A static Holstein distortion of the Hubbard model on the square-octagon lattice at n = 1

Spin-½ electrons move on an infinite two-dimensional lattice with sites A, B, C and D in each cell. Each cell's bonds, with the far end's cell offset in brackets, are of two types:
  α (in squares): A–B, A–D, B–C, C–D, with t = 1
  β (between squares): A–C(1,0), B–D(0,1), with t = 0.5
Each site has three bonds.

  H = −Σ_bonds t T_ij + Σ_sites (U/2) q_i²,

with T_ij = Σ_σ (c†_iσ c_jσ + h.c.) and q_i = n_i − 1. Here U = 4. There is n = 1 electron per site, and e is the ground-state energy per site. A static distortion adds u n_i to H on A and C, and subtracts it on B and D, at an elastic cost Ku² per site, with |u| ≤ 4. For which K does the minimum of Φ = e(u) + Ku² provably lie at u ≠ 0, and where?

Bounds on e, Φ and |u| are rounded outwards (lower ones down, upper ones up), and the limits on K down; a tiny safety margin can shift even round values. Gaps come from the printed numbers.

Lower bounds come from Anderson's argument. In a symmetry-averaged state equivalent terms have equal means, so one cell of H − μ Σ q_i has the same mean as any cluster operator h with the same total coefficient for each type of term. That mean is at least the lowest level of h over all particle numbers. All sites are equivalent. At u ≠ 0 only the symmetries that keep the distortion count, so some types split. The coefficients are optimized on the sites A00 B00 D01 C10, and then on A01 B10 A11 B11 C11 D11 D12 C21, in 4 s a point. Sites are named by position, so B10 is site B of cell (1,0). Upper bounds are from mean-field states or strips in matrix-product states of bond dimension up to 64. The gap between the two is given relative to the energy 0.548 that the undistorted trial state gains over uncorrelated sites, filled at random so as to minimize just the on-site terms. At u = 0 these have energy 0.

At u = 0, with sites numbered from 1 as listed, the coefficients on four sites round to
  h = −4 T_12 − (T_14 + T_23)/2 + 7.91(q_1² + q_2²)/2 + 0.09(q_3² + q_4²)/2.
With 0, 1, 2, … electrons the lowest levels are about 8.00, 0.01, −4.98, −5.07, −5.128, −5.07, −4.98, 0.01, 8.00. The proved minimum gives e ≥ −5.1276/4 ≥ −1.282.

At u = 2, the coefficients on four sites, at μ = 0, round to
  h = −4 T_12 − 0.5 T_14 − 0.5 T_23 + 3.95 q_1² + 0.05 q_4² + 3.95 q_2² + 0.05 q_3² + 3.94 q_1 + 0.06 q_4 − 3.94 q_2 − 0.06 q_3.
The levels are about 8.00, −1.59, −6.42, −6.53, −6.582, −6.53, −6.42, −1.59, 8.00. The proved minimum gives e ≥ −6.5820/4 ≥ −1.646.

The table's other lower bounds, including all those on 8 sites, come from separate certificates that are not shown. Unless stated otherwise, what follows uses the better lower bound in each row.
u | lower bound, 4 sites | lower bound, 8 sites | upper bound | gap
0 | −1.282 | −0.593 | −0.548 | 8.2%
0.25 | −1.288 | −0.597 | – | –
0.5 | −1.304 | −0.609 | −0.559 | 9.1%
1 | −1.370 | −0.659 | −0.594 | 12%
1.5 | −1.482 | −0.767 | −0.671 | 18%
2 | −1.646 | −0.958 | −0.903 | 10%
2.5 | −1.862 | −1.245 | −1.223 | 4.0%
3 | −2.130 | −1.599 | −1.586 | 2.4%
4 | −2.801 | −2.411 | – | –

The lattice distorts if some trial state has Φ below the lower bound at u = 0:
  u = 0.5: −0.559 is too high
  u = 1: (−0.593 + 0.594)/1² proves it for K < 0.001
  u = 1.5: (−0.593 + 0.671)/1.5² proves it for K < 0.034
  u = 2: (−0.593 + 0.903)/2² proves it for K < 0.077
  u = 2.5: (−0.593 + 1.223)/2.5² proves it for K < 0.100
  u = 3: (−0.593 + 1.586)/3² proves it for K < 0.110
So u ≠ 0 for every K < 0.110. The bound from four sites would reach K < 0.033. If the trial energy at u = 0 were exact, the limit would be 0.115.

A symmetry reverses u, and e is concave in u since H is linear in it. So between grid points e lies above the chords of the lower bounds. At K = 0.088 the best trial state has Φ ≤ −1.586 + 0.088 × 3² ≤ −0.794.
range of u | slope of the chord | Φ is at least | verdict
0 to 0.25 | −0.016 | −0.594 | excluded
0.25 to 0.5 | −0.048 | −0.592 | excluded
0.5 to 1 | −0.1 | −0.588 | excluded
1 to 1.5 | −0.216 | −0.576 | excluded
1.5 to 2 | −0.382 | −0.606 | excluded
2 to 2.5 | −0.574 | −0.695 | excluded
2.5 to 3 | −0.708 | −0.807 | possible
3 to 4 | −0.812 | −1.003 | possible
Solving for the crossings, and rounding outwards, leaves 2.93 ≤ |u| ≤ 4.

At K = 0.061, u = 3 gives Φ ≤ −1.037, which leaves 2.96 ≤ |u| ≤ 4. At K = 0.2, u = 0 gives Φ ≤ −0.548, which leaves |u| ≤ 0.6. At K = 0.6, u = 0 gives Φ ≤ −0.548, which leaves |u| ≤ 0.3.